Local-energy lower bounds in the singlet M = 0⁺ sector of charges −1, −1, +2 with masses 1, 1, 3 in a plane

Particles 1, 2 and 3 have charges −1, −1, +2 and masses 1, 1, 3, and move in a continuous plane, with 1/r potentials. The first two are identical, with spin ½. With ħ = 1,
H = p₁²/2 + p₂²/2 + p₃²/6 − 2/r₁ − 2/r₂ + 1/r₁₂,
where r₁ and r₂ are measured from particle 3 and p₃ = −p₁ − p₂.
The singlet M = 0⁺ sector has angular momentum 0, even parity under reflection and symmetry in the positions of 1 and 2. Its continuum starts at E∞ = −6, the 1s energy of the pair (1, 3), whose reduced mass is 0.75. Bound the bottom E₁ of its spectrum from below without knowing any higher level, with gaps relative to the binding energy B = E∞ − E₁.

Bounds and the final range are rounded outwards (lower ends down, upper ends up). Gaps come from the printed numbers.

Barta's inequality. Take φ = exp(−S), which needn't be normalizable. Writing ψ = φf gives ⟨H⟩ = ∫ |φ|² Σᵢ|∇ᵢf|²/(2mᵢ) + ⟨Hφ/φ⟩, so E₁ is at least the infimum of the local energy Hφ/φ = V + Σᵢ(ΔᵢS − |∇ᵢS|²)/(2mᵢ). The poles of the potential V cancel if S's slope in each distance is exactly that pair's reduced mass times its attraction, divided by ½ (in a plane), here 0.75 × 2/0.5 and −0.5 × 1/0.5. That gives S₀ = 3r₁ + 3r₂ − r₁₂ and, with θᵢ the angle at particle i,
Hφ/φ = −13 + 3 cos θ₁ + 3 cos θ₂ − 3 cos θ₃.
This is least on a straight line, since a stationary triangle would need all three cosines' coefficients to share a strict sign. With particle 1, 2 or 3 in the middle it is −16, −16 or −4, so E₁ ≥ −16. Dropping the repulsion and p₃² gives −16, which is the same. From above, 154 Hylleraas terms give E₁ ≤ −8.9021, which sets the scale B ≈ 2.902.

Cubic corrections. Take S = S₀ + P/(ℓ² + r₁² + r₂²) with ℓ = 0.8, where the cubic P leaves those slopes unchanged wherever two particles meet. Hφ/φ is concave in P, so the best P solves a convex problem. Its terms were dropped one at a time, always the one least missed on a sample of triangles. The table admits them in the reverse order, and gives the best bound so far:
term added | E₁ ≥ | gap/B
r₁₂² | −16 | 2.4
(r₁ + r₂)(r₁r₂ − r₁₂²) | −13.67 | 1.6
(r₁³ + r₂³) | −11.89 | 1.0
r₁₂³ | −11.87 | 1.0
[r₁r₂(r₁ + r₂ − r₁₂) + r₁₂(r₁² + r₂²)/2] | −11.41 | 0.86
(r₁² + r₂²) | −11.34 | 0.84
With all the terms, ℓ = 0.1 gives −13.01, ℓ = 0.4 gives −11.64 and ℓ = 2 gives −12.24.

Certificates. Clearing denominators turns Hφ/φ − E into a polynomial of degree 11, and its Bernstein coefficients are checked to be nonnegative on boxes of size and shape that cover all triangles, however large. With P's coefficients rounded, which can cost a little,
P = 0.82r₁₂² − 0.49(r₁ + r₂)(r₁r₂ − r₁₂²) proves E₁ ≥ −13.72;
P = 0.83r₁₂² − 0.67(r₁³ + r₂³) − 0.22(r₁ + r₂)(r₁r₂ − r₁₂²) proves E₁ ≥ −11.92;
P = 0.14(r₁² + r₂²) + 0.78r₁₂² − 1.3(r₁³ + r₂³) − 0.57r₁₂³ − 0.86(r₁ + r₂)(r₁r₂ − r₁₂²) + 1.1[r₁r₂(r₁ + r₂ − r₁₂) + r₁₂(r₁² + r₂²)/2] proves E₁ ≥ −11.39. On a few triangles, the local energy of S₀ compares as follows with that for the last P, whose three parts use the unrounded slopes:
r₁, r₂, r₁₂ | Hφ/φ for S₀ | S's three slopes | V | terms linear in S | quadratic term | Hφ/φ
0.3, 0.6, 0.6 | −10.4 | 2.89, 2.18, 0.191 | −8.3 | 7.9 | −9.8 | −10.2
0.3, 0.6, 0.9 | −4.0 | 2.94, 2.20, 0.341 | −8.89 | 7.24 | −8.69 | −10.34
0.6, 0.9, 1.2 | −7.6 | 2.60, 1.84, 0.412 | −4.72 | 2.55 | −7.92 | −10.09
0.9, 1.2, 1.5 | −8.8 | 2.44, 1.79, 0.370 | −3.2 | 1.5 | −7.3 | −9.0
1.2, 1.5, 0.3 | −16.0 | 2.70, 2.14, −0.594 | 0.3 | 0.9 | −10.5 | −9.3
1.8, 2.4, 3 | −8.8 | 2.51, 1.80, 0.158 | −1.6 | 0.6 | −6.8 | −7.8

What holds the cubic bound down at ℓ = 0.8. The dual optimum (uncertified) is a distribution over the triangles where Hφ/φ is least, here with r₁ ≤ r₂. Each row merges nearby triangles and shows the heaviest:
weight | r₁, r₂, r₁₂
41% | 0.499, 0.499, 0.889
34% | 0.181, 0.181, ≈ 0 (flat)
17% | infinitely large, as ≈ 0 : 1.00 : 1.00 (flat)
6% | ≈ 0, 0.384, 0.384 (flat)
2% | infinitely large, as 1.00 : 1.00 : ≈ 0 (flat)
< 1% | all others

Higher degrees. Take S = S₀ + P/(ℓ² + r₁² + r₂²)ⁿ, with P of degree 2n + 1 and ℓ from a coarse scan:
n | coefficients | ℓ | E₁ ≥ | gap/B | seconds
1 | 6 | 0.8 | −11.34 | 0.84 | 0.3
2 | 23 | 0.5 | −9.378 | 0.16 | 1
3 | 55 | 0.4 | −9.016 | 0.039 | 5
4 | 106 | 0.2 | −8.951 | 0.017 | 30
So −8.951 ≤ E₁ ≤ −8.9021. The binding energy lies between 2.9021 and 2.9510.